Is Seidl's plan optimal for five electrons with a softened Coulomb repulsion?

On a continuous line, the unit cells from x = 0 to 11 have constant densities ρ = A 0.95, B 0.95, C 0.9, D 0.65, E 0.45, F 0.3, G 0.25, H 0.2, J 0.15, K 0.1, L 0.1. Pairs at distance d repel with w = 1/√(d² + 9). V is the least mean repulsion of any plan, a joint distribution of the 5 positions with density ρ.

Bounds on V are rounded outwards (lower ones down, upper ones up), and percentages come from the printed numbers. Numbers after “at least” are rounded down, and those after “within” up, as is the constant κ.

With ∫xρ = 16.5 and ∫x²ρ ≈ 87.267, the mean d² of a pair is at most (1/2)(87.267 − 272.25/5) ≈ 16.41, which would need a fixed centre of mass. As w is falling and convex in d², V ≥ 1.983.

The running totals of ρ are 0.95, 1.9, 2.8, 3.45, 3.9, 4.2, 4.45, 4.65, 4.8, 4.9, 5. Seidl's plan puts particles where they reach t, t + 1, t + 2, t + 3 and t + 4, for t uniform in (0, 1), moving linearly through
t | positions | repulsion, at the unrounded positions
0 | 0, 1.05, 2.11, 3.31, 5.33 | 2.560
0.2 | 0.21, 1.26, 2.33, 3.62, 6 | 2.494
0.45 | 0.47, 1.53, 2.61, 4, 7 | 2.398
0.65 | 0.68, 1.74, 2.83, 4.44, 8 | 2.300
0.8 | 0.84, 1.89, 3, 4.78, 9 | 2.214
0.9 | 0.95, 2, 3.15, 5, 10 | 2.139
0.95 | 1, 2.06, 3.23, 5.17, 10.5 | 2.101
1 | 1.05, 2.11, 3.31, 5.33, 11 | 2.065
Integrating over t gives V ≤ 2.35232. The plan would be optimal if w were convex in d, but w is concave below d ≈ 2.12. The tangent at d = 3.82 stays under w down to 0, and using it on that stretch makes w convex and gives V ≥ 2.28645. The two differ because neighbours come within 1.06.

A plan on cell centres becomes a continuous one, with the same distances, when all particles slide together across their cells. This one gives V ≤ 2.361:
probability | cells | d | repulsion, rounded
0.25 | ABCDG | 1, 2, 3, 6, 1, 2, 5, 1, 4, 3 | 2.495
0.2 | ABCEF | 1, 2, 4, 5, 1, 3, 4, 2, 3, 1 | 2.546
0.15 | ABCEJ | 1, 2, 4, 8, 1, 3, 7, 2, 6, 4 | 2.220
0.05 | ABCEK | 1, 2, 4, 9, 1, 3, 8, 2, 7, 5 | 2.148
0.2 | ABDDH | 1, 3, 3, 7, 2, 2, 6, 0, 4, 4 | 2.356
0.05 | ACCEK | 2, 2, 4, 9, 0, 2, 7, 2, 7, 5 | 2.182
0.05 | ACCFL | 2, 2, 5, 10, 0, 3, 8, 3, 8, 5 | 2.032
0.05 | BBCFL | 0, 1, 4, 9, 1, 4, 9, 3, 8, 5 | 2.101

For a lower bound, take any plan and round each coordinate up or down at random, independently and without bias, to a mesh of spacing h. That adds a variance of h²/6 on average, so if w″ ≤ κ the repulsion rises by at most κh²/6 for each pair, or 5κh²/3 in all. Here w″ peaks at d² = 13.5, and κ = 0.0075 suffices. Whatever the plan, each cell's weight goes equally to its ends, giving node occupations m. So for any potential u on the nodes, the rounded plan costs at least the mesh bound, Σmu + min(repulsion − Σu), minimized over all their configurations. For h = 1, with an optimal u rounded:
x = 0, 1, 2, 3, 4, 5, 6, 7, 8, 9, 10, 11: m = 0.475, 0.95, 0.925, 0.775, 0.55, 0.375, 0.275, 0.225, 0.175, 0.125, 0.1, 0.05; u = 0.487, 0.613, 0.682, 0.682, 0.619, 0.543, 0.429, 0.313, 0.213, 0.127, 0.058, 0
Rounded down, Σmu is 2.7645 and the minimum is −0.4307, with particles at 1, 2, 2, 5 and 8.

Finer meshes, with upper bounds from sliding plans across cells of side h (the best of which stands for V in gap/V), give
h | nodes | mesh bound | 5κh²/3, rounded up | V ≥ | V ≤ | gap/V | time
1 | 12 | 2.333 | 0.013 | 2.320 | 2.361 | 1.7% | 0.03 s
1/2 | 23 | 2.3449 | 0.0032 | 2.3417 | 2.3509 | 0.39% | 0.1 s
1/4 | 45 | 2.34727 | 0.00079 | 2.34648 | 2.34877 | 0.097% | 3 s

In the finest mesh plan, particles can coincide, and the centre of mass has variance 0.21, against 0.38 in Seidl's. A particle's mean distance to its nearest neighbour, by its cell, is (uncertified)
cell | A | B | C | D | E | F | G | H | J | K | L
Seidl's plan | 1.05 | 1.05 | 1.08 | 1.25 | 1.63 | 2.12 | 2.69 | 3.28 | 3.89 | 4.61 | 5.33
mesh plan | 1.09 | 0.59 | 0.72 | 0.67 | 1.87 | 1.33 | 2.89 | 3.62 | 4.00 | 4.72 | 5.50

The best of these bounds are 2.34648 ≤ V ≤ 2.34877, so Seidl's plan is too high by at least 0.15%. Changing the range in w = 1/√(d² + s), and taking the better of the mesh h = 1/4 and the bounds from Seidl's plan:
s | V ≥ | V ≤ | Seidl's plan | which is
1 | 3.7946 | 3.8034 | 3.8034 | within 0.24%, but not proved optimal
4 | 2.92922 | 2.93457 | 2.93542 | too high by at least 0.028%
25 | 1.657357 | 1.658139 | 1.662619 | too high by at least 0.27%
81 | 1.02704 | 1.02725 | 1.02967 | too high by at least 0.23%